Raising a lower bound with T1 and T2 operators, a few at a time: 8 electrons in 6 orbitals of the molecule ClH₂NO (SMILES NOCl) with its N–O bond stretched to 1.95 Å, with one electron removed

The molecule ClH₂NO (SMILES NOCl), with its N–O bond stretched from 1.31 to 1.95 Å. Bond lengths in Å: O–Cl 1.82. We keep 8 electrons in 6 delocalized RHF/cc-pVDZ orbitals, named by their main parts, and freeze the other 26. Filled in the mean field: 1 = s(O) + σ(O–Cl), 2 = s(O) − σ(O–Cl), 3 = p(O), 4 = s(O) − σ(N–O). Empty: 5 = σ*(O–Cl) − σ*(N–O), 6 = σ*(O–Cl) + σ*(N–O).

Let a_p and b_p remove an up and a down electron from orbital p, and E_pq = a_p†a_q + b_p†b_q. Then H = Σ h_pq E_pq + ½ Σ (pq|rs) (E_pq E_rs − δ_qr E_ps) is defined by these rounded integrals, with h_pq = h_qp and (pq|rs) = (qp|rs) = (rs|pq). Any others are set to zero. That can drop small repulsion integrals. With that and the rounding, this H is only a model of the active space. Energies are in millihartree.
h11 = −5476, h22 = −4082, h33 = −4845, h44 = −4125, h55 = −3252, h66 = −3670, h12 = −188, h14 = −151, h15 = −485, h16 = −246, h24 = −127, h25 = 238, h26 = 1026, h45 = 944, h46 = −419, h56 = −123
(11|11) = 757, (11|22) = 568, (11|33) = 745, (11|44) = 592, (11|55) = 472, (11|66) = 565, (22|22) = 530, (22|33) = 538, (22|44) = 451, (22|55) = 397, (22|66) = 494, (33|33) = 796, (33|44) = 571, (33|55) = 453, (33|66) = 538, (44|44) = 557, (44|55) = 470, (44|66) = 469, (55|55) = 482, (55|66) = 427, (66|66) = 507
(12|12) = 107, (13|13) = 147, (14|14) = 106, (15|15) = 65, (16|16) = 79, (23|23) = 26, (24|24) = 30, (25|25) = 47, (26|26) = 142, (34|34) = 28, (35|35) = 19, (36|36) = 23, (45|45) = 143, (46|46) = 53, (56|56) = 86
(11|12) = 32, (11|14) = 34, (11|15) = 94, (11|16) = 55, (11|24) = 28, (11|25) = −44, (11|26) = −190, (11|45) = −182, (11|46) = 82, (11|56) = 29, (22|14) = 17, (22|15) = 42, (22|24) = 27, (22|26) = −81, (22|45) = −104, (22|46) = 52, (22|56) = 52, (33|12) = 54, (33|14) = 40, (33|15) = 91, (33|16) = 45, (33|24) = 28, (33|25) = −45, (33|26) = −190, (33|45) = −174, (33|46) = 77, (33|56) = 21, (44|12) = 51, (44|14) = 17, (44|15) = 48, (44|16) = 33, (44|25) = −56, (44|26) = −127, (44|45) = −88, (44|46) = 31, (44|56) = −40, (55|12) = 17, (55|14) = −36, (55|15) = 51, (55|16) = 21, (55|24) = −15, (55|25) = −45, (55|26) = −60, (55|46) = −17, (55|56) = −56, (66|14) = 21, (66|15) = 46, (66|16) = 33, (66|25) = −11, (66|26) = −94, (66|45) = −81, (66|46) = 48, (66|56) = 21
(12|14) = 10, (12|15) = −10, (12|16) = −59, (12|25) = −27, (12|26) = −63, (12|45) = −13, (12|46) = −10, (12|56) = −42, (13|23) = 24, (13|34) = 15, (13|35) = 28, (13|36) = 11, (14|15) = −52, (14|16) = 28, (14|24) = 28, (14|26) = −19, (14|45) = −30, (14|46) = 29, (14|56) = 15, (15|16) = 12, (15|26) = −41, (15|45) = −42, (15|46) = 11, (16|25) = −16, (16|26) = −10, (16|45) = −14, (16|46) = 19, (16|56) = 10, (23|36) = −17, (24|45) = −35, (24|56) = 31, (25|26) = 50, (25|46) = 19, (25|56) = 35, (26|45) = 76, (26|46) = −25, (26|56) = 16, (34|35) = −14, (45|46) = −66, (45|56) = −62, (46|56) = 36

Here we take one electron away, and keep the same orbitals and geometry.

E₀ is the lowest energy of this finite-basis H for 7 electrons with total spin 1/2. ⟨H⟩ is linear in the moments γ_pq = ⟨E_pq⟩ and Γ(pq|rs) = ⟨E_pq E_rs⟩ − δ_qr γ_ps, the spin-free one- and two-electron reduced density matrices (RDMs). As H is real, we can take the state to be real, with γ_pq = γ_qp and Γ(pq|rs) = Γ(rs|pq) = Γ(qp|sr). Minimizing ⟨H⟩ over all values of the moments that meet a chosen set of necessary conditions is a semidefinite program, and gives a lower bound (the variational 2-RDM method, or bootstrap).

Our operators are the excitations E_pq, the triplet excitations M_pq = √6 b_p†a_q, the singlet pairs S_pq = b_q a_p + b_p a_q, the triplet pairs T_pq = √6 a_q a_p, the hole pairs S† and T†, and c_p = √2 a_p and c†. The square roots only clear fractions. Averaging a state over all directions of its spin leaves γ and Γ unchanged, so we always do so, for trial states too. Then γ and Γ determine the averages of our operators' products, through ⟨a_p†a_q⟩ = γ_pq/2, ⟨a_p†b_r†b_s a_q⟩ = [2Γ(pq|rs) + Γ(ps|rq)]/6 and ⟨a_p†a_r†a_s a_q⟩ = [Γ(pq|rs) − Γ(ps|rq)]/6, and the same with a and b exchanged.

The N-representability conditions that we impose are:
- Sum rules, two for the number of electrons and one for the total spin: Σ γ_pp = 7, Σ_r Γ(pq|rr) = 6γ_pq and Σ Γ(pq|qp) = −12.
- The square O†O has ⟨O†O⟩ ≥ 0 for every real combination O of the operators in a chosen basis, so that their moment matrix ⟨A†B⟩ is positive semidefinite. It has a block for each type of operator, and the constant 1 counts as type E. Complete blocks give the P (S, T), Q (S†, T†) and G (E, M) conditions.

For a cubic operator O, the three-body terms cancel in the anticommutator {O†, O} = O†O + OO†, which we take as its square. So ⟨{O†, O}⟩ ≥ 0 is one more condition on the same moments (Erdahl). Cubic operators in the basis get blocks of their own, with entries ⟨{A†, B}⟩. The blocks Ec and Ma hold the products E_pq c_r (spin 1/2) and M_pq a_r (spin 3/2), and if complete they give the T2 condition. Sc and Ta hold S_pq c_r (spin 1/2) and T_pq a_r (spin 3/2), and give T1. Not all are independent, as S_pq c_r + S_qr c_p + S_rp c_q = 0.

This H is small enough to diagonalize, so we do that first. To make a trial state, we take the main kets of the exact lowest state, and optimize and round their amplitudes. This trial state, which we don't normalize, gives an upper bound. In its kets, pq creates the singlet pair a_p†b_q† + a_q†b_p†, pp creates a_p†b_p†, and a lone p creates a_p†.
ψ = 1000|11 22 44 3⟩ − 184|11 26 44 3⟩ − 142|11 22 45 3⟩ − 82|11 44 66 3⟩ + 72|11 22 46 3⟩ − 68|11 22 55 3⟩ + 59|11 22 34 5⟩ + 54|11 23 44 6⟩ + 43|11 26 55 3⟩ + 43|11 45 66 3⟩ − 41|11 44 56 3⟩ + 37|11 22 56 3⟩ − 33|11 25 44 3⟩ − 31|11 44 55 3⟩ + 30|15 22 44 3⟩ + 30|16 22 44 3⟩ − 27|13 22 44 5⟩ − 26|11 22 66 3⟩ + 24|11 23 46 5⟩ − 21|11 24 35 6⟩ − 19|14 22 55 3⟩ + 17|11 25 66 3⟩ − 16|22 44 66 3⟩ − 13|12 44 56 3⟩ − 12|11 46 55 3⟩ − 12|16 22 55 3⟩ − 12|22 44 55 3⟩ − 11|13 22 44 6⟩ + 11|14 26 55 3⟩ + 10|11 36 45 2⟩ − 10|15 44 66 3⟩ + 9|11 23 44 5⟩ − 8|12 44 66 3⟩ − 7|11 55 66 3⟩ + 7|12 45 66 3⟩ + 7|13 26 44 5⟩ − 7|15 22 66 3⟩ + 6|11 34 66 2⟩ + 6|22 35 46 1⟩ + 5|11 22 36 5⟩ − 5|11 26 35 4⟩ + 5|22 45 66 3⟩ + 5|26 44 55 3⟩ − 4|11 23 55 6⟩ + 4|11 34 55 2⟩ − 4|22 44 56 3⟩ − 4|22 46 55 3⟩ + 3|14 22 66 3⟩ + 3|14 25 66 3⟩ + 3|15 26 44 3⟩ + 2|12 34 55 6⟩ − 2|16 22 45 3⟩
Its energy is U ≈ −21107.444, and its correlation energy, counted from the determinant of its most occupied natural orbitals, is 58. The orbitals hold 1.99, 1.89, 1.00, 1.91, 0.09 and 0.12 electrons. By the gap we mean U minus the lower bound, and by a gain or loss a rise or fall of the lower bound. We also use E₀ to judge our progress and decide when to stop.

We start with every linear and quadratic operator in the basis. The bound is then −21116.06.

At each step we look for single operators or small groups that would rule out the current minimizer, and shortlist them, mainly by cheap estimates that use ψ. We try each candidate by solving again, and keep the one that raises the bound most per operator. Those that we show or work through are picked afterwards: the winner, and a sample that favours large gains and violations. Choices are made before rounding, and ties or very near ties are broken arbitrarily. Gains, losses and computed bounds follow from the rounded gaps, so a very small gain or loss shows as zero. Moments, matrix entries, weights and other diagnostics are each rounded from unrounded values, so they can disagree in the last digits, or show as zero when small. Numbers are computed in floating point unless they are called proved. Proved bounds are rounded outwards, and the windows between them come from the printed numbers, as do percentages. By the minimizer we mean the optimal moments, taken near their analytic centre if they aren't unique.

The dual solution is a certificate: it writes ⟨H⟩ as the bound plus nonnegative terms, such as weighted squares. A term's slack is its value in ψ, so the slacks add up to the gap and show where the bound, or ψ, falls short. In a tight certificate, an operator's square can therefore have a large weight only if the operator nearly annihilates ψ. A certificate's split into squares isn't unique, so squares that we quote in different places can come from different splits.

Step 1. The gap is 8.62. We try 26 candidates, and show 4.
Slack in each block or other part of the certificate, leaving out any that rounds to zero: E 3.2, M 1.9, S 0.2, S† 2.5, T 0.7, T† 0.1.
Terms with most slack, taking at most one from each block: the square of E26 + 0.72 E45 + 0.71 E22 − 2.32 + … with weight 142 has 1.2; the square of S23† − 0.36 S34† − 0.35 S36† − 0.15 S13† + … with weight 32 has 1.0.
Gains from some candidates: M22a6, M32a3, M42a6 and M62a6 → 0.48; M22a6, M32a3 and M62a6 → 0.19; S34c5, S35c4 and S36c4 → 0.31; S35c4 and S36c4 → 0.14.
A larger group can help where its members can't. So when progress is slow, we may also add many of a block's operators at once, and repeatedly drop those that the certificate needs least. Of the groups along the way that are small enough for one step (never over 14) and keep over 15% of the gain that the pruning starts with, we take the one that gains most per operator. Blocks that are hardly violated or lack fewer than four operators are left out. A dash means that the operators added gain too little to be worth pruning, or that pruning left no such group. In blocks Ec, Ma and Sc the pruning starts from only 64 of the missing operators.
block | lowest eigenvalue if complete | missing operators | gain from all | group left by pruning | its gain | per operator
Ec | −0.082 | 216 | 6.82 | E23c2, E23c4, E23c6, E43c4, E44c3, E53c5, E53c6, E63c2, E63c5, E63c6 | 1.31 | 0.13
Ma | −0.049 | 90 | 3.95 | M11a5, M11a6, M22a6, M31a3, M32a3, M44a5, M62a6, M64a6 | 0.68 | 0.085
Sc | −0.085 | 90 | 6.14 | S22c3, S23c6, S34c5, S35c4, S36c2, S44c3, S55c3, S66c3 | 1.34 | 0.17
Ta | −0.012 | 20 | 0.55 | T12a5, T12a6, T14a5, T14a6, T25a6, T45a6 | 0.33 | 0.055
We keep S22c3, S23c6, S34c5, S35c4, S36c2, S44c3, S55c3 and S66c3.

If a square averages to −v at the minimizer, forcing it up to zero should raise the bound by about kv²/2, where k is its stiffness. A new operator often gains more than that, since it allows other squares too. One extra solve gives the stiffness of every square: 1/k = gᵀ(∇²Φ)⁻¹g, where g is the gradient of that average with respect to the independent moments, and Φ = −μ Σ log det is the interior-point solver's barrier, summed over the blocks and scalar inequalities, at the central path's point with μ = gap/200.

Step 2. The gap is 7.28. We try 30 candidates, and show 9.
(a) The minimizer has γ33 = 1.017 (1.000 in ψ) and Γ(35|53) = −0.080 (−0.068 in ψ; coefficient 19 in ⟨H⟩, counting every term with this moment). For A = S35c4, B = S36c4 and C = S34c5,
⟨{A†, A}⟩ = 4 − 2γ33 − 2γ44 − 2γ55 + Γ(33|44) + 2Γ(33|55) + 2Γ(35|53) + Γ(44|55) = 0.029
⟨{A†, B}⟩ = −2γ56 + 2Γ(33|56) + 2Γ(35|63) + Γ(44|56) = 0.051, ⟨{B†, B}⟩ = 4 − 2γ33 − 2γ44 − 2γ66 + Γ(33|44) + 2Γ(33|66) + 2Γ(36|63) + Γ(44|66) = 0.109
⟨{A†, C}⟩ = −2 + γ33 + γ44 + γ55 − Γ(33|44) − Γ(33|55) − Γ(34|43) − Γ(35|53) + Γ(45|54) = 0.029, ⟨{B†, C}⟩ = γ56 − Γ(33|56) − Γ(35|63) + Γ(45|64) = −0.061, ⟨{C†, C}⟩ = 4 − 2γ33 − 2γ44 − 2γ55 + 2Γ(33|44) + Γ(33|55) + 2Γ(34|43) + Γ(44|55) = 0.13
So O = A − 0.6B − 0.5C has ⟨{O†, O}⟩ = −0.026, against 0.028 in ψ.
Adding S36c4 would give the enlarged matrix the lowest eigenvalue −0.035, whose eigenvector's square has stiffness 360, which suggests a gain of 0.22. It gains 0.20.
(b) The minimizer has γ33 = 1.017 (1.000 in ψ) and Γ(35|53) = −0.080 (−0.068 in ψ; coefficient 19 in ⟨H⟩). For A = S35c4, B = S35c2, C = S36c4 and D = S34c6,
⟨{A†, A}⟩ = 4 − 2γ33 − 2γ44 − 2γ55 + Γ(33|44) + 2Γ(33|55) + 2Γ(35|53) + Γ(44|55) = 0.029
⟨{A†, B}⟩ = −2γ24 + Γ(24|33) + Γ(24|55) = −0.028, ⟨{B†, B}⟩ = 4 − 2γ22 − 2γ33 − 2γ55 + Γ(22|33) + Γ(22|55) + 2Γ(33|55) + 2Γ(35|53) = 0.104
⟨{A†, C}⟩ = −2γ56 + 2Γ(33|56) + 2Γ(35|63) + Γ(44|56) = 0.051, ⟨{B†, C}⟩ = Γ(24|56) = −0.083, ⟨{C†, C}⟩ = 4 − 2γ33 − 2γ44 − 2γ66 + Γ(33|44) + 2Γ(33|66) + 2Γ(36|63) + Γ(44|66) = 0.109
⟨{A†, D}⟩ = γ56 − Γ(33|56) − Γ(35|63) + Γ(45|64) = −0.061, ⟨{B†, D}⟩ = Γ(26|54) = 0.127, ⟨{C†, D}⟩ = −2 + γ33 + γ44 + γ66 − Γ(33|44) − Γ(33|66) − Γ(34|43) − Γ(36|63) + Γ(46|64) = −0.068, ⟨{D†, D}⟩ = 4 − 2γ33 − 2γ44 − 2γ66 + 2Γ(33|44) + Γ(33|66) + 2Γ(34|43) + Γ(44|66) = 0.222
So O = A − 0.7B − 0.7C + 0.5D has ⟨{O†, O}⟩ = −0.027, against 0.055 in ψ.
Adding S34c6, S35c2 and S36c4 would give eigenvalue −0.056 and stiffness 210, so we expect 0.33. They gain 0.85, and separately they gain 0.36, 0.01 and 0.20.
Gains from other candidates: S34c2 → 0.10; S34c6 → 0.36; S35c1 → 0.09; S35c2 → 0.01; S36c1 → 0.11; S46c3 → 0.02; S56c3 → 0.02.
We keep S34c6, which takes three electrons from p(O), s(O) − σ(N–O) and σ*(O–Cl) + σ*(N–O). The new certificate has S34c6 in the square of S34c5 − 0.77 S35c4 − 0.67 S36c2 − 0.53 S34c6 + …, with weight 10.

Step 3. The gap is 6.92. We try 29 candidates, and show 6.
Gains from some candidates: S12c3 → 0.03; S23c5 → 0.28; S24c3 → 0.08; S25c3 → 0.06; S34c2 and S35c2 → 0.36; S35c2 → 0.13.
We again add many operators at once and prune them. In blocks Ec, Ma and Sc the pruning starts from only 64 of the missing operators.
block | lowest eigenvalue if complete | missing operators | gain from all | group left by pruning | its gain | per operator
Ec | −0.049 | 216 | 5.12 | E22c6, E33c6, E42c5, E42c6, E46c2, E54c6, E56c5 | 0.25 | 0.036
Ma | −0.032 | 90 | 2.47 | M11a5, M11a6, M21a2, M21a5, M21a6, M22a6, M32a3, M42a5, M42a6, M44a6, M51a2, M61a2, M61a6, M62a6 | 0.73 | 0.052
Sc | −0.062 | 81 | 4.44 | S34c2, S35c2, S36c4 | 0.90 | 0.30
Ta | −0.012 | 20 | 0.61 | – | – | –
We keep S34c2, S35c2 and S36c4.

Step 4. The gap is 6.02. We try 44 candidates, and show 10.
Slack by part: E 2.8, M 1.2, S 0.3, S† 0.8, T† 0.2, Sc 0.7.
Terms with most slack: the square of E26 + 0.75 E45 + 0.73 E22 − 2.55 + … with weight 138 has 1.0; the square of S23c6 − 0.65 S36c2 − 0.53 S35c2 + 0.23 S34c6 + … with weight 19 has 0.5.
The minimizer has Γ(22|44) = 3.591 (3.614 in ψ) and Γ(44|66) = 0.189 (0.208 in ψ). For A = S24c6, B = S22c5 and C = S25c4,
⟨{A†, A}⟩ = 4 − 2γ22 − 2γ44 − 2γ66 + 2Γ(22|44) + Γ(22|66) + 2Γ(24|42) + Γ(44|66) = 0.0767
⟨{A†, B}⟩ = 2Γ(24|56) = −0.1577, ⟨{B†, B}⟩ = 8 − 8γ22 − 4γ55 + 4Γ(22|22) + 4Γ(22|55) = 0.383
⟨{A†, C}⟩ = γ56 − Γ(22|56) − Γ(25|62) + Γ(45|64) = −0.0577, ⟨{B†, C}⟩ = 2γ24 − 2Γ(22|24) + 2Γ(25|54) = 0.039, ⟨{C†, C}⟩ = 4 − 2γ22 − 2γ44 − 2γ55 + Γ(22|44) + 2Γ(22|55) + 2Γ(25|52) + Γ(44|55) = 0.099
So O = A + 0.4B + 0.4C has ⟨{O†, O}⟩ = −0.0060, against 0.016 in ψ.
Adding S22c5, S24c6 and S25c4 would give eigenvalue −0.0048 and stiffness 1600, so we expect 0.02. They gain 0.02, though none of them helps alone.
Other candidates:
add | lowest eigenvector of the enlarged matrix | eigenvalue −v | eigenvector's square in ψ | k | kv²/2 | gain
E42c5, E42c6, E45c2, E46c2 | 0.7 E42c6 − 0.7 E46c2 − 0.3 E45c2 + 0.2 E42c5 | −0.027 | 0.028 | 560 | 0.20 | 0.25
E42c5, E42c6, E45c2, E46c2, E56c5 | 0.6 E42c6 − 0.6 E46c2 + 0.3 E42c5 − 0.2 E45c2 + … | −0.034 | 0.020 | 690 | 0.40 | 0.46
E42c5, E42c6, E46c2 | 0.7 E42c6 − 0.6 E46c2 + 0.4 E42c5 | −0.010 | 0.043 | 570 | 0.03 | 0.04
M21a3, M22a3, M53a6, M63a5, M63a6 | 0.8 M22a3 − 0.5 M63a6 − 0.2 M21a3 − 0.2 M63a5 + … | −0.0079 | 0.014 | 870 | 0.03 | 0.04
S12c3 | 0.8 S23c6 − 0.4 S36c2 − 0.4 S35c2 + 0.03 S12c3 + … | −0.0021 | 0.015 | 19000 | 0.04 | 0.07
S14c3 | 0.7 S34c5 − 0.4 S35c4 + 0.4 S23c6 + 0.04 S14c3 + … | −0.0029 | 0.0071 | 16000 | 0.07 | 0.09
S25c6, S46c5, S55c2, S66c2, S66c4 | 0.8 S66c2 − 0.5 S46c5 + 0.3 S25c6 − 0.3 S55c2 + … | −0.0050 | 0.0079 | 700 | 0.01 | 0.01
S56c3 | 0.5 S34c5 + 0.5 S35c2 − 0.4 S34c6 − 0.03 S56c3 + … | −0.00093 | 0.011 | 13000 | 0.01 | 0.02
T13a6, T23a5, T23a6, T34a6 | 0.8 T23a6 + 0.5 T23a5 − 0.2 T13a6 − 0.2 T34a6 | −0.013 | 0.0068 | 1300 | 0.11 | 0.17
We keep E42c5, E42c6, E45c2, E46c2 and E56c5.

Step 5. The gap is 5.56. We try 48 candidates, and show 9.
add | eigenvector | −v | in ψ | k | kv²/2 | gain
E33c2, E64c6 | 0.6 E42c6 − 0.6 E46c2 + 0.4 E42c5 + 0.3 E56c5 + … | −0.0020 | 0.018 | 7700 | 0.02 | 0.04
E54c6 | 0.6 E42c6 − 0.6 E46c2 + 0.4 E42c5 − 0.06 E54c6 + … | −0.0016 | 0.017 | 10000 | 0.01 | 0.04
E56c6 | 0.7 E42c6 − 0.5 E46c2 + 0.3 E42c5 + 0.3 E56c6 + … | −0.0060 | 0.011 | 6900 | 0.12 | 0.14
E56c2 | 0.6 E46c2 − 0.6 E42c6 − 0.3 E42c5 − 0.2 E56c2 + … | −0.0071 | 0.016 | 3600 | 0.09 | 0.14
E64c6 | 0.6 E42c6 − 0.6 E46c2 + 0.4 E42c5 + 0.07 E64c6 + … | −0.0013 | 0.017 | 9000 | 0.01 | 0.03
S12c3, S23c5, S36c5 | 0.8 S23c6 + 0.4 S23c5 − 0.4 S36c2 − 0.3 S35c2 + … | −0.012 | 0.011 | 3400 | 0.24 | 0.32
S13c2 | 0.5 S35c2 − 0.5 S23c6 + 0.4 S36c2 + 0.03 S13c2 + … | −0.0013 | 0.014 | 19000 | 0.02 | 0.04
S25c3 | 0.7 S23c6 − 0.5 S35c2 − 0.4 S36c2 − 0.2 S25c3 + … | −0.0027 | 0.011 | 9200 | 0.03 | 0.07
S35c1 | 0.6 S34c5 + 0.5 S23c6 − 0.4 S35c4 + 0.2 S35c1 + … | −0.0024 | 0.0062 | 21000 | 0.06 | 0.09
We keep E56c6, which takes two electrons from σ*(O–Cl) + σ*(N–O) and puts one into σ*(O–Cl) − σ*(N–O). The new certificate has E56c6 in the square of E42c6 − 0.66 E46c2 + 0.49 E42c5 + 0.44 E56c6 + …, with weight 14, and its cross terms with E56c6 supply 20 of the coefficient 62 of Γ(24|56) in ⟨H⟩.

Step 6. The gap is 5.42. We try 50 candidates, and show 10.
add | eigenvector | −v | in ψ | k | kv²/2 | gain
E22c6, E33c6, E66c5 | 0.6 E42c6 − 0.5 E46c2 + 0.4 E42c5 + 0.3 E56c5 + … | −0.0027 | 0.011 | 9300 | 0.03 | 0.07
E42c2, E56c2 | 0.7 E42c6 − 0.4 E46c2 + 0.4 E42c5 + 0.3 E56c2 + … | −0.0066 | 0.010 | 4100 | 0.09 | 0.15
S12c3, S23c5, S36c5 | 0.7 S23c6 + 0.4 S23c5 − 0.4 S36c2 − 0.3 S35c2 + … | −0.012 | 0.011 | 3400 | 0.24 | 0.32
S13c2 | 0.5 S35c2 − 0.5 S23c6 + 0.4 S36c2 + 0.03 S13c2 + … | −0.0014 | 0.015 | 18000 | 0.02 | 0.04
S14c3 | 0.7 S34c5 − 0.4 S35c4 + 0.3 S23c6 + 0.04 S14c3 + … | −0.0028 | 0.0066 | 17000 | 0.07 | 0.09
S23c5, S36c5 | 0.7 S23c6 − 0.4 S36c2 + 0.4 S23c5 − 0.3 S35c2 + … | −0.0074 | 0.011 | 4900 | 0.13 | 0.21
S23c5, S56c3 | 0.7 S23c6 − 0.3 S36c2 + 0.3 S23c5 + 0.3 S34c6 + … | −0.0071 | 0.011 | 2600 | 0.07 | 0.14
S25c3 | 0.6 S23c6 − 0.5 S35c2 − 0.4 S36c2 − 0.2 S25c3 + … | −0.0029 | 0.011 | 8300 | 0.03 | 0.07
S35c1 | 0.6 S34c5 + 0.5 S23c6 − 0.4 S35c4 + 0.2 S35c1 + … | −0.0024 | 0.0063 | 20000 | 0.06 | 0.09
S35c6 | 0.7 S34c5 − 0.5 S34c6 − 0.4 S35c4 + 0.08 S35c6 + … | −0.0039 | 0.0067 | 6400 | 0.05 | 0.08
We keep S12c3, S23c5 and S36c5.

Step 7. The gap is 5.10. We try 48 candidates, and show 6.
The minimizer has γ33 = 1.013 (1.000 in ψ). For A = T23a6, B = T23a5 and C = T13a6,
⟨{A†, A}⟩ = 6 − 3γ22 − 3γ33 − 3γ66 + Γ(22|33) + Γ(22|66) − Γ(23|32) − Γ(26|62) + Γ(33|66) − Γ(36|63) = 0.0285
⟨{A†, B}⟩ = −3γ56 + Γ(22|56) − Γ(25|62) + Γ(33|56) − Γ(35|63) = −0.0609, ⟨{B†, B}⟩ = 6 − 3γ22 − 3γ33 − 3γ55 + Γ(22|33) + Γ(22|55) − Γ(23|32) − Γ(25|52) + Γ(33|55) − Γ(35|53) = 0.224
⟨{A†, C}⟩ = −3γ12 + Γ(12|33) + Γ(12|66) − Γ(13|32) − Γ(16|62) = 0.0407, ⟨{B†, C}⟩ = Γ(12|65) − Γ(15|62) = 0.059, ⟨{C†, C}⟩ = 6 − 3γ11 − 3γ33 − 3γ66 + Γ(11|33) + Γ(11|66) − Γ(13|31) − Γ(16|61) + Γ(33|66) − Γ(36|63) = 0.231
So O = A + 0.3B − 0.26C has ⟨{O†, O}⟩ = −0.0026, against 0.0093 in ψ.
Adding T13a6, T23a5 and T23a6 would give eigenvalue −0.0026 and stiffness 1200, so we expect less than 0.01. They gain 0.00.
Other candidates:
add | eigenvector | −v | in ψ | k | kv²/2 | gain
E56c2 | 0.7 E42c6 − 0.6 E46c2 + 0.3 E42c5 + 0.2 E56c2 + … | −0.0036 | 0.013 | 5600 | 0.04 | 0.07
S13c4 | 0.7 S34c5 − 0.5 S35c4 + 0.3 S36c4 − 0.04 S13c4 + … | −0.0032 | 0.0078 | 9400 | 0.05 | 0.08
S24c3 | 0.6 S23c6 − 0.5 S36c2 + 0.4 S23c5 − 0.04 S24c3 + … | −0.0013 | 0.011 | 17000 | 0.01 | 0.03
S35c1 | 0.6 S34c5 + 0.5 S23c6 − 0.3 S35c4 + 0.2 S35c1 + … | −0.0030 | 0.0062 | 19000 | 0.09 | 0.10
S35c6 | 0.7 S34c5 − 0.5 S34c6 − 0.4 S35c4 + 0.08 S35c6 + … | −0.0034 | 0.0064 | 9800 | 0.06 | 0.08
We keep S35c1, which takes three electrons from s(O) + σ(O–Cl), p(O) and σ*(O–Cl) − σ*(N–O). Since S35c1 takes an electron from the nearly empty σ*(O–Cl) − σ*(N–O), and its adjoint puts an electron into the nearly full s(O) + σ(O–Cl), both nearly annihilate ψ, and its square averages to only 0.047 there. The new certificate has S35c1 in the square of S34c5 + 0.9 S23c6 − 0.59 S36c2 + 0.37 S35c1 + …, with weight 14.

Step 8. The gap is 5.00. We try 48 candidates, and show 8.
The minimizer has Γ(22|46) = 0.187 (0.214 in ψ; coefficient 104 in ⟨H⟩) and Γ(22|44) = 3.589 (3.614 in ψ). For A = S66c2, B = S24c6 and C = S46c2,
⟨{A†, A}⟩ = 8 − 4γ22 − 8γ66 + 4Γ(22|66) + 4Γ(66|66) = 0.037
⟨{A†, B}⟩ = 2γ46 − 2Γ(22|46) − 2Γ(24|62) − 2Γ(46|66) = 0.021, ⟨{B†, B}⟩ = 4 − 2γ22 − 2γ44 − 2γ66 + 2Γ(22|44) + Γ(22|66) + 2Γ(24|42) + Γ(44|66) = 0.084
⟨{A†, C}⟩ = −4γ46 + 2Γ(22|46) + 4Γ(46|66) = −0.040, ⟨{B†, C}⟩ = −2 + γ22 + γ44 + γ66 − Γ(22|44) − Γ(24|42) + Γ(26|62) − Γ(44|66) − Γ(46|64) = 0.066, ⟨{C†, C}⟩ = 4 − 2γ22 − 2γ44 − 2γ66 + Γ(22|44) + Γ(22|66) + 2Γ(44|66) + 2Γ(46|64) = 0.104
So O = A − 0.8B + 0.8C has ⟨{O†, O}⟩ = −0.025, against 0.057 in ψ.
Adding S24c6, S46c2 and S66c2 would give eigenvalue −0.011 and stiffness 290, so we expect 0.02. They gain 0.02, though none of them helps alone.
Other candidates:
add | eigenvector | −v | in ψ | k | kv²/2 | gain
E32c3 | 0.7 E42c6 − 0.5 E46c2 + 0.3 E42c5 + 0.03 E32c3 + … | −0.0012 | 0.011 | 17000 | 0.01 | 0.03
E42c2, E56c2 | 0.7 E42c6 − 0.4 E46c2 + 0.3 E42c5 + 0.3 E56c2 + … | −0.0069 | 0.011 | 3700 | 0.09 | 0.15
E46c1 | 0.7 E42c6 − 0.5 E46c2 + 0.3 E42c5 + 0.1 E46c1 + … | −0.0011 | 0.012 | 18000 | 0.01 | 0.03
E64c2 | 0.7 E42c6 − 0.5 E46c2 + 0.3 E42c5 − 0.015 E64c2 + … | −0.00077 | 0.011 | 15000 | <0.01 | 0.02
S13c4 | 0.7 S34c5 − 0.5 S35c4 + 0.3 S36c4 − 0.05 S13c4 + … | −0.0039 | 0.0065 | 8100 | 0.06 | 0.11
S35c6 | 0.7 S34c5 − 0.4 S34c6 − 0.3 S35c4 + 0.08 S35c6 + … | −0.0033 | 0.0052 | 11000 | 0.06 | 0.08
S36c1 | 0.6 S23c6 − 0.5 S36c2 + 0.3 S23c5 + 0.2 S36c1 + … | −0.0028 | 0.0070 | 19000 | 0.07 | 0.08
We keep S13c4, which takes three electrons from s(O) + σ(O–Cl), p(O) and s(O) − σ(N–O).

Step 9. The gap is 4.89. We try 49 candidates, and show 8.
add | eigenvector | −v | in ψ | k | kv²/2 | gain
E26c6, E64c6 | 0.7 E42c6 − 0.5 E46c2 + 0.3 E42c5 + 0.3 E56c6 + … | −0.0013 | 0.010 | 17000 | 0.01 | 0.03
E32c3 | 0.7 E42c6 − 0.5 E46c2 + 0.4 E42c5 + 0.03 E32c3 + … | −0.0012 | 0.011 | 18000 | 0.01 | 0.03
S36c1 | 0.6 S23c6 − 0.5 S36c2 + 0.3 S23c5 + 0.2 S36c1 + … | −0.0031 | 0.0069 | 18000 | 0.09 | 0.08
E42c2, E56c2 | 0.7 E42c6 − 0.4 E46c2 + 0.3 E42c5 + 0.3 E56c2 + … | −0.0076 | 0.011 | 3600 | 0.10 | 0.16
E56c2 | 0.7 E42c6 − 0.6 E46c2 + 0.3 E42c5 + 0.2 E56c2 + … | −0.0039 | 0.013 | 5500 | 0.04 | 0.08
S13c6 | 0.6 S23c6 − 0.5 S36c2 + 0.3 S23c5 − 0.1 S13c6 + … | −0.0024 | 0.0066 | 16000 | 0.05 | 0.06
S35c6 | 0.7 S34c5 − 0.4 S34c6 − 0.3 S35c4 + 0.08 S35c6 + … | −0.0032 | 0.0053 | 11000 | 0.06 | 0.08
S56c3 | 0.7 S34c5 − 0.4 S34c6 − 0.3 S35c4 − 0.08 S56c3 + … | −0.0032 | 0.0053 | 11000 | 0.06 | 0.08
We keep S36c1, which takes three electrons from s(O) + σ(O–Cl), p(O) and σ*(O–Cl) + σ*(N–O). Since S36c1 takes an electron from the nearly empty σ*(O–Cl) + σ*(N–O), and its adjoint puts an electron into the nearly full s(O) + σ(O–Cl), both nearly annihilate ψ, and its square averages to only 0.071 there. The new certificate has S36c1 in the square of S23c6 − 0.88 S36c2 + 0.59 S23c5 + 0.31 S36c1 + …, with weight 11.

Step 10. The gap is 4.81. We try 49 candidates, and show 8.
The minimizer has Γ(22|46) = 0.189 (0.214 in ψ; coefficient 104 in ⟨H⟩) and Γ(22|44) = 3.589 (3.614 in ψ). For A = S66c2, B = S24c6 and C = S46c2,
⟨{A†, A}⟩ = 8 − 4γ22 − 8γ66 + 4Γ(22|66) + 4Γ(66|66) = 0.037
⟨{A†, B}⟩ = 2γ46 − 2Γ(22|46) − 2Γ(24|62) − 2Γ(46|66) = 0.022, ⟨{B†, B}⟩ = 4 − 2γ22 − 2γ44 − 2γ66 + 2Γ(22|44) + Γ(22|66) + 2Γ(24|42) + Γ(44|66) = 0.084
⟨{A†, C}⟩ = −4γ46 + 2Γ(22|46) + 4Γ(46|66) = −0.041, ⟨{B†, C}⟩ = −2 + γ22 + γ44 + γ66 − Γ(22|44) − Γ(24|42) + Γ(26|62) − Γ(44|66) − Γ(46|64) = 0.065, ⟨{C†, C}⟩ = 4 − 2γ22 − 2γ44 − 2γ66 + Γ(22|44) + Γ(22|66) + 2Γ(44|66) + 2Γ(46|64) = 0.105
So O = A − 0.8B + 0.8C has ⟨{O†, O}⟩ = −0.026, against 0.057 in ψ.
Adding S24c6, S46c2 and S66c2 would give eigenvalue −0.011 and stiffness 290, so we expect 0.02. They gain 0.03, though none of them helps alone.
Other candidates:
add | eigenvector | −v | in ψ | k | kv²/2 | gain
E24c6 | 0.7 E42c6 − 0.5 E46c2 + 0.3 E42c5 − 0.05 E24c6 + … | −0.00071 | 0.011 | 18000 | <0.01 | 0.02
E26c6, E64c6 | 0.7 E42c6 − 0.5 E46c2 + 0.3 E42c5 + 0.3 E56c6 + … | −0.0013 | 0.010 | 17000 | 0.01 | 0.04
E42c2, E56c2 | 0.7 E42c6 − 0.4 E46c2 + 0.3 E42c5 + 0.3 E56c2 + … | −0.0076 | 0.011 | 3600 | 0.10 | 0.16
E56c2 | 0.7 E42c6 − 0.6 E46c2 + 0.3 E42c5 + 0.2 E56c2 + … | −0.0040 | 0.013 | 5400 | 0.04 | 0.08
S34c1 | 0.6 S34c5 + 0.5 S23c6 − 0.3 S36c2 − 0.022 S34c1 + … | −0.00059 | 0.0060 | 42000 | 0.01 | 0.02
S35c6 | 0.7 S34c5 − 0.4 S34c6 − 0.3 S35c4 + 0.08 S35c6 + … | −0.0035 | 0.0051 | 9000 | 0.06 | 0.09
S56c3 | 0.7 S34c5 − 0.4 S34c6 − 0.3 S35c4 − 0.08 S56c3 + … | −0.0035 | 0.0051 | 9000 | 0.06 | 0.09
We keep S35c6, which takes three electrons from p(O), σ*(O–Cl) − σ*(N–O) and σ*(O–Cl) + σ*(N–O). To see why S34c6 and S35c6 go together, note that (S34c6)†|11 22 45 3⟩ = −(S35c6)†|11 22 44 3⟩ and (S34c6)†|11 22 34 5⟩ = 2 (S35c6)†|11 22 44 3⟩. In ψ, |11 22 45 3⟩, |11 22 34 5⟩ and |11 22 44 3⟩ have amplitudes −142, 59 and 1000, so they cancel in the adjoint of S34c6 − 0.26 S35c6. Its square averages to 0.13 in ψ, against 0.24 for S34c6 alone.

Step 11. The gap is 4.72. We try 49 candidates, and show 8.
add | eigenvector | −v | in ψ | k | kv²/2 | gain
E12c2 | 0.7 E42c6 − 0.5 E46c2 + 0.3 E42c5 + 0.1 E12c2 + … | −0.00051 | 0.011 | 22000 | <0.01 | 0.01
E42c2, E56c2 | 0.7 E42c6 − 0.4 E46c2 + 0.3 E42c5 + 0.3 E56c2 + … | −0.0075 | 0.011 | 3600 | 0.10 | 0.15
E54c6 | 0.7 E42c6 − 0.5 E46c2 + 0.3 E42c5 − 0.04 E54c6 + … | −0.00072 | 0.011 | 20000 | 0.01 | 0.01
E56c2 | 0.7 E42c6 − 0.6 E46c2 + 0.3 E42c5 + 0.2 E56c2 + … | −0.0040 | 0.013 | 5400 | 0.04 | 0.08
S13c6 | 0.6 S23c6 − 0.4 S36c2 + 0.4 S23c5 − 0.1 S13c6 + … | −0.00066 | 0.0061 | 23000 | 0.01 | 0.01
S15c3 | 0.6 S34c5 + 0.4 S23c6 − 0.4 S35c4 + 0.1 S15c3 + … | −0.00078 | 0.0043 | 31000 | 0.01 | 0.02
S23c4 | 0.5 S23c5 + 0.5 S23c6 − 0.3 S34c5 + 0.06 S23c4 + … | −0.0025 | 0.0070 | 12000 | 0.04 | 0.05
T13a6, T23a5, T23a6 | 0.9 T23a6 + 0.3 T23a5 − 0.2 T13a6 | −0.0035 | 0.0074 | 1100 | 0.01 | 0.00
We keep E56c2, which takes two electrons from s(O) − σ(O–Cl) and σ*(O–Cl) + σ*(N–O) and puts one into σ*(O–Cl) − σ*(N–O).

Step 12. The gap is 4.64. We try 46 candidates, and show 7.
add | eigenvector | −v | in ψ | k | kv²/2 | gain
E24c6 | 0.7 E42c6 − 0.5 E46c2 + 0.3 E42c5 − 0.05 E24c6 + … | −0.00075 | 0.011 | 18000 | 0.01 | 0.01
E32c3 | 0.7 E42c6 − 0.5 E46c2 + 0.3 E42c5 + 0.021 E32c3 + … | −0.00081 | 0.011 | 20000 | 0.01 | 0.02
E42c2 | 0.7 E42c6 − 0.4 E46c2 + 0.4 E42c5 + 0.3 E42c2 + … | −0.0049 | 0.010 | 3400 | 0.04 | 0.07
E52c6 | 0.7 E42c6 − 0.5 E46c2 + 0.3 E42c5 − 0.2 E52c6 + … | −0.0019 | 0.011 | 8500 | 0.02 | 0.03
S23c4 | 0.5 S23c5 + 0.5 S23c6 − 0.3 S34c5 + 0.06 S23c4 + … | −0.0022 | 0.0068 | 14000 | 0.03 | 0.05
S24c6, S46c2, S66c2 | 0.7 S66c2 + 0.5 S46c2 − 0.5 S24c6 | −0.0083 | 0.023 | 270 | 0.01 | 0.01
T13a6, T23a5, T23a6 | 0.9 T23a6 + 0.3 T23a5 − 0.2 T13a6 | −0.0039 | 0.0074 | 1100 | 0.01 | 0.00
We keep E42c2, which takes two electrons from s(O) − σ(O–Cl) and puts one into s(O) − σ(N–O).

At step 4 we also tried adding many operators at once and pruning them, but got no better small group. With 27 operators added, the bound is −21112.01 and the gap is 4.57. We stop here, after trying two more steps and undoing them, because they gain little per operator. The first one's best candidate, S23c4, would gain only 0.05. Adding many operators at once and pruning them gives no better small group.

To judge what completing one block would gain, we can add up kv²/2 over the negative eigenvectors that it would have at the last minimizer:
block | lowest eigenvalue | Σ kv²/2 | gain
Ec | −0.039 | 5.9 | 2.88
Ma | −0.024 | 1.6 | 0.94
Sc | −0.040 | 1.3 | 2.09
Ta | −0.010 | 0.08 | 0.12
Completing every cubic block would leave a gap of 1.550.

Call an orbital full if it holds over 1.5 electrons in ψ, empty if under 0.5, and otherwise half-full. This is what the bound loses when a whole class of operators is taken out of the basis, leaving aside the constant and any linear operators:
block | takes electrons from | puts them into | operators | loss
Ec | full, full | full | 1 | 0.07
Ec | empty, full | full | 4 | 0.90
Ec | empty, full | empty | 1 | 0.15
Ec | empty, empty | empty | 2 | 0.30
Sc | full, full, half-full | – | 5 | 1.30
Sc | empty, full, half-full | – | 10 | 3.84
Sc | empty, empty, half-full | – | 4 | 1.62

The sum-of-squares certificate for the conditions that we chose, rounded to rational numbers and verified in exact arithmetic, proves E₀ ≥ −21112.02. These are some of its main squares:
weight | operator | slack
215 | E26 + 0.54 E22 − 0.38 E12 − 1.45 + … | 0.76
88 | S56 − 0.63 S45 + 0.44 S46 − 0.42 S55 + … | 0.12
39 | S55 + 0.74 S45 + 0.47 S66 + 0.42 S26 + … | 0.10
17 | S34c5 − 0.68 S35c4 − 0.48 S34c6 + 0.41 S36c4 + … | 0.16
15 | E42c6 − 0.67 E46c2 + 0.5 E42c5 + 0.37 E56c6 + … | 0.32
13 | S23c6 − 0.77 S36c2 + 0.53 S23c5 − 0.46 S35c2 + … | 0.21

With the trial state, we have proved −21112.02 ≤ E₀ ≤ −21107.44, a window of 4.58, or 7.9% of ψ's correlation energy. Our earlier diagonalization gave E₀ ≈ −21107.62, so the lower bound is off by 4.40 and the upper by 0.18.